The third gap of the optical superlattice 4 cos 2x − 1.5 cos 4x

An atom on the infinite line has H = −d²/dx² + V with V = 4 cos 2x − 1.5 cos 4x, of period π, in recoil units. Bound the gap between bands 3 and 4.

Bounds are rounded outwards (lower ones down, upper ones up). Percentages, and bounds on the gap for this V, come from the printed numbers.

V is even, so by Floquet theory gap n lies between the levels aₙ and bₙ that grow out of cos nx and sin nx. Here they are a₃ and b₃, of antiperiod π. Adding the amplitudes gives V ≥ v = −5.5.

a₃ is the second level among cos x, cos 3x, cos 5x, …, where
V cos x = 2 cos x + 1.25 cos 3x − 0.75 cos 5x
V cos 3x = 1.25 cos x + 2 cos 5x − 0.75 cos 7x
V cos 5x = −0.75 cos x + 2 cos 3x + 2 cos 7x − 0.75 cos 9x
Twice the mean of f(H − E)g, for f and g up to cos 5x, is the matrix

  [3 − E, 1.25, −0.75]
  [1.25, 9 − E, 2]
  [−0.75, 2, 25 − E]

At E = 9.047 its pivots in Gaussian elimination (exact in sign) are −6.05, 0.211 and −0.0562. As two are negative, min–max gives a₃ < 9.047. On the omitted waves H − E ≥ q² + v − E, where q ≥ 7 is the wave number. So the Schur complement is at least the matrix minus Σ uuᵀ/(q² + v − E), with u each wave's column of couplings. For the lower bound take E = 9.019:

omitted | u | denominator
cos 7x | (0, −0.75, 2) | 49 − 5.5 − 9.019 = 34.481
cos 9x | (0, 0, −0.75) | 81 − 5.5 − 9.019 = 66.481

The entries that change are
(2, 2): −0.019 − 0.5625/34.481 ≈ −0.035313
(2, 3): 2 + 1.5/34.481 ≈ 2.043502
(3, 3): 15.981 − 4/34.481 − 0.5625/66.481 ≈ 15.856533

The pivots become −6.02, 0.224 and 0.0611. As only one is negative, a₃ ≥ 9.019.

b₃ is the second level among sin x, sin 3x, sin 5x, …, where
V sin x = −2 sin x + 2.75 sin 3x − 0.75 sin 5x
V sin 3x = 2.75 sin x + 2 sin 5x − 0.75 sin 7x
V sin 5x = −0.75 sin x + 2 sin 3x + 2 sin 7x − 0.75 sin 9x
Up to sin 5x the matrix is

  [−1 − E, 2.75, −0.75]
  [2.75, 9 − E, 2]
  [−0.75, 2, 25 − E]

At E = 9.511 its pivots are −10.5, 0.208 and −0.0635. As two are negative, b₃ < 9.511. For the lower bound take E = 9.483:

omitted | u | denominator
sin 7x | (0, −0.75, 2) | 49 − 5.5 − 9.483 = 34.017
sin 9x | (0, 0, −0.75) | 81 − 5.5 − 9.483 = 66.017

The entries that change are
(2, 2): −0.483 − 0.5625/34.017 ≈ −0.4995358
(2, 3): 2 + 1.5/34.017 ≈ 2.0440956
(3, 3): 15.517 − 4/34.017 − 0.5625/66.017 ≈ 15.3908912

The pivots become −10.5, 0.222 and 0.0631. As only one is negative, b₃ ≥ 9.483.

So 0.436 ≤ b₃ − a₃ ≤ 0.492. With other numbers of waves in each sector:

waves | a₃ | b₃ | uncertainty/gap | time
2 | [8.92, 9.26] | [9.39, 9.71] | 142% | 2 ms
3 | [9.019, 9.047] | [9.483, 9.511] | 12% | 18 ms
4 | [9.02329, 9.02357] | [9.48734, 9.48762] | 0.12% | 3 ms
5 | [9.0233125, 9.0233171] | [9.4873646, 9.4873692] | 0.0020% | 15 ms
6 | [9.02331280, 9.02331283] | [9.48736484, 9.48736487] | 1.3×10⁻⁵% | 5 ms

The gap therefore lies in [0.46405201, 0.46405207].

Perturbatively, a₃ − b₃ is about twice the amplitude for scattering from wave number −3 to 3. Keeping only forward steps:
−3 → −1 → 1 → 3: 2×2×2/(8×8) ≈ 0.1250
−3 → −1 → 3: 2×(−0.75)/8 ≈ −0.1875
−3 → 1 → 3: (−0.75)×2/8 ≈ −0.1875
Twice their sum is about −0.500, which is 1.08 times the true value.

Changing one amplitude:

amplitude of cos 4x | a₃ − b₃
1.5 | [0.884, 0.885]
0 | [0.229, 0.230]
−0.75 | [−0.116, −0.115]
−1.5 | [−0.465, −0.464]
−3 | [−1.15, −1.14]
−4.5 | [−1.76, −1.75]

The change of sign proves that gap 3 closes for some amplitude between −0.75 and 0.